Is BeCl₂ linear or bent?

Let ρ be the departure of the Cl–Be–Cl angle of BeCl₂ from 180°, in radians, and model the bend as motion in a whole plane with radius ρ. In cm⁻¹,

H = −2.46∇² + V, V = 5462ρ² + 1004ρ⁴.

V was fitted to CCSD(T)/def2-TZVPP energies along a relaxed scan to ρ = 0.8 (rms error under 0.5 cm⁻¹), and K = 2.46 comes from the mass-weighted length of that path's inner part; the rounded numbers define H. Its levels E(n, ℓ) have n radial nodes and angular momentum ℓ. Bound γ = 1 − 4[E(0,1) − E(0,0)]/[E(1,0) − E(0,0)], which is −1 for a harmonic linear molecule and +1 for a rigidly bent one. All claims are about this model, not about experiment.

Bounds, including derived ones, are rounded outwards (lower ones down, upper ones up). Slacks come from the printed numbers.

V is lowest at 180°, with harmonic quantum 2√(2.46·5462) = 231.8. Put t = ρ². The uncertainty relation in sector ℓ is ⟨−∇²⟩⟨t⟩ ≥ (ℓ + 1)², so a line under V(t) gives a bound. V exceeds its tangent at t = b by 1004(t − b)². For ℓ = 0, b = 0.02 gives −0.402 + 2√(2.46·5502.16), so E(0,0) ≥ 232.28. For ℓ = 1, b = 0.04 gives −1.606 + 4√(2.46·5542.32), so E(0,1) ≥ 465.45. For ℓ = 2, b = 0.06 gives −3.61 + 6√(2.46·5582.48), so E(0,2) ≥ 699.5.

From above, the radial function ρ^p exp(−kt) has ⟨tʲ⟩ = (p + 1)…(p + j)/(2k)ʲ and kinetic energy 2Kk(1 + ℓ²/p), or 2Kk at ℓ = 0. For ℓ = 0, p = 0 and k = 23.7 give kinetic energy 116.60400 and ⟨V⟩ = 115.23207 + 0.89373, so E(0,0) ≤ 232.7298. For ℓ = 1, p = 1 and k = 23.8 give kinetic energy 234.19200 and ⟨V⟩ = 229.49580 + 2.65871, so E(0,1) ≤ 466.3466. For ℓ = 2, p = 2 and k = 23.9 give kinetic energy 352.76400 and ⟨V⟩ = 342.80335 + 5.27302, so E(0,2) ≤ 700.8404.

Barta's bound, the least local energy Hψ/ψ of a nodeless radial function, can follow the shape of V. The function exp(−25.9847t)(1 + 0.934t)^2.5 has local energy

(232.713 + 436.034t + 134.312t² + 844.335t³ + 875.845t⁴)/(1 + 0.934t)²,

which dips to 232.7130 at t = 0 and 232.7124 at t = 0.039. The table gives its minimum, checked by Sturm's theorem, and each bound's slack, which is its distance to the opposite bound in the last row of the final table, relative to the zero-point energy 232.7.

ℓ | Barta's function | bound | slack | slack of the tangent | slack from above
0 | exp(−25.9847t)(1 + 0.934t)^2.5 | 232.712 | 0.0071% | 0.19% | 0.00052%
1 | ρ exp(−27.9613t)(1 + 0.514t)^8.3 | 466.317 | 0.011% | 0.38% | 0.0013%
2 | ρ² exp(−28.8757t)(1 + 0.428t)^12 | 700.793 | 0.018% | 0.57% | 0.0022%

E(1,0) has a node, so Barta's bound does not reach it. Write V = −9.446636 + 5656.776ρ² + 1004(ρ² − 0.097)², and replace the square of R = ρ² − 0.097 by RPR ≤ R², where P projects on N states of the oscillator in front, as Bazley and Fox do. That lowers every level and leaves a finite matrix. With Ritz values from above, in N + 1 states:

N | E(0,0) | E(0,1) | E(0,2) | E(1,0) | γ | time
1 | [232.29, 232.73] | [465.47, 466.35] | [699.5, 700.9] | [698.7, 701.8] | [−1.010, −0.982] | 10 ms
2 | [232.72854, 232.72860] | [466.34358, 466.34364] | [700.83524, 700.83529] | [699.9, 701.8] | [−1.0003, −0.9921] | 10 ms
3 | [232.72858, 232.72860] | [466.34361, 466.34364] | [700.83524, 700.83529] | [701.71677, 701.71683] | [−0.992503, −0.992502] | 10 ms

So in this model BeCl₂ is close to the linear limit. E(1,0) − E(0,2), which is zero for an oscillator, lies in [0.88148, 0.88159]; first order in 1004ρ⁴ gives 2·1004·2.46/5462 = 0.904.

Gaps and ratios use the printed bounds unless stated. Intermediate decimals and uncertified values are each rounded from full precision. The verdict uses the row N = 3.